Temple and Lehmann bounds for the Cornell potential for strangeonium in the s wave

In the continuum in three dimensions, H = −2∇² + V(r), in GeV and GeV⁻¹, for two quarks of mass 0.5, with V(r) = −0.4/r + 0.15r. Bound the lowest level E with ℓ = 0, using N-term polynomials in r times r e^(−0.4r) or in r² times r e^(−0.06r²) as reduced radial functions. Errors are relative to the kinetic energy.

Bounds are rounded outwards (lower ones down, upper ones up), and Temple's parameter ρ is rounded down. Errors and the gap come from the printed numbers.

Temple's bound, E ≥ ⟨H⟩ − σ²/(ρ − ⟨H⟩) with σ² = ⟨H²⟩ − ⟨H⟩², follows from (H − E)(H − ρ) ≥ 0. It needs a ρ above ⟨H⟩ and no higher than the rest of this sector's spectrum. Interval arithmetic shows V ≥ 1.9022 − 0.00498888/sinh²(0.13r) − 1.89787338 sech²(0.13r). That Pöschl–Teller potential, a constant plus 2[α²s(s − 1)/sinh²(αr) − α²b(b + 1) sech²(αr)] with α = 0.13, s = 0.82 and b = 7.01, adds 2[−α²(b − s − 2n)²] to that constant for n nodes. It therefore has its second level at 1.9022 + 2[−(0.13·4.19)²] ≈ 1.3088, so take ρ = 1.3. For reference, node counting gives 0.6829080 < E < 0.6829081, with a kinetic energy near 0.332. The tables give the N-term Ritz upper bound, that state's variance and Temple bound, and Lehmann's lower bound. Brackets give errors from the middle of the node count's interval.

For u = r e^(−0.4r), Hu/u = 1.2/r − 0.32 + 0.15r. ⟨1/r⟩ = 2/5 = 0.4 and ⟨r⟩ = 15/4 = 3.75, so ⟨H⟩ ≈ 0.722500. The square is 1.44/r² − 0.768/r + 0.4624 − 0.096r + 0.0225r², so ⟨H²⟩ ≈ 0.46080 − 0.30720 + 0.46240 − 0.36000 + 0.42188 ≈ 0.67788 and σ² ≈ 0.15587. Temple subtracts 0.15587/0.57750 ≈ 0.2699.
With u normalized and ru added, the matrices of 1, H and H² are S ≈ [[1, 3.75], [3.75, 18.75]], H ≈ [[0.7225, 2.8125], [2.8125, 18.0781]] and G ≈ [[0.677875, 1.91072], [1.91072, 21.5354]]. From the unrounded entries, Ritz's equation is λ² − 2.24667λ + 1.09894 ≈ 0. Lehmann's bound, the best Temple bound in the span, is the root below ρ of det(G − ρH − λ(H − ρS)), here λ² − 7.15674λ + 4.10224 ≈ 0.
N | Ritz | its σ² | its Temple bound | Lehmann
1 | 0.723 (12%) | 0.156 | 0.452 (70%) | 0.452 (70%)
2 | 0.720 (11%) | 0.2044 | 0.367 (95%) | 0.628 (17%)
3 | 0.695 (3.6%) | 0.0359 | 0.635 (14%) | 0.6771 (1.7%)
4 | 0.6841 (0.36%) | 0.00512 | 0.6757 (2.2%) | 0.6804 (0.76%)
6 | 0.68332 (0.12%) | 0.00508 | 0.6750 (2.4%) | 0.6818 (0.33%)
8 | 0.682919 (0.0033%) | 0.0000976 | 0.68276 (0.045%) | 0.682847 (0.018%)
At N = 8 (60 ms), the Ritz state's innermost 1% of probability carries 57% of σ², and its outermost 1% carries 29%. The node count's ρ = 1.353 would take Lehmann's bound to 0.682897 (0.0033%).

For u = r e^(−0.06r²), Hu/u = −0.4/r + 0.72 + 0.15r − 0.0288r². ⟨1/r⟩ = 0.4√3/√π ≈ 0.390882, ⟨r⟩ = 10√3/(3√π) ≈ 3.25735 and ⟨r²⟩ = 25/2 = 12.5, so ⟨H⟩ ≈ 0.692250. The square is 0.16/r² − 0.576/r + 0.3984 + 0.23904r − 0.018972r² − 0.00864r³ + 0.00082944r⁴, so ⟨H²⟩ ≈ 0.03840 − 0.22515 + 0.39840 + 0.77864 − 0.23715 − 0.46906 + 0.21600 ≈ 0.50008 and σ² ≈ 0.02087. Temple subtracts 0.02087/0.6078 ≈ 0.03434.
Adding r²u gives S ≈ [[1, 12.5], [12.5, 260.417]], H ≈ [[0.69225, 8.34044], [8.34044, 250.619]] and G ≈ [[0.500081, 5.57379], [5.57379, 285.195]]. From the unrounded entries, Ritz's equation is λ² − 2.13486λ + 0.997708 ≈ 0. Lehmann's is λ² − 2.57637λ + 1.26263 ≈ 0.
N | Ritz | its σ² | its Temple bound | Lehmann
1 | 0.6923 (2.8%) | 0.0209 | 0.657 (7.8%) | 0.657 (7.8%)
2 | 0.6911 (2.5%) | 0.0199 | 0.658 (7.5%) | 0.658 (7.5%)
3 | 0.6845 (0.48%) | 0.0107 | 0.667 (4.8%) | 0.669 (4.2%)
4 | 0.6842 (0.39%) | 0.0101 | 0.667 (4.8%) | 0.669 (4.2%)
6 | 0.68348 (0.17%) | 0.00771 | 0.670 (3.9%) | 0.6729 (3.0%)
8 | 0.68326 (0.11%) | 0.00655 | 0.672 (3.3%) | 0.6742 (2.6%)
At N = 8 (70 ms), the Ritz state's innermost 1% of probability carries 81% of σ², and its outermost 1% carries 2%.

With ρ = 1.3, the tables give at best 0.682847 ≤ E ≤ 0.682919, a gap of 0.022%.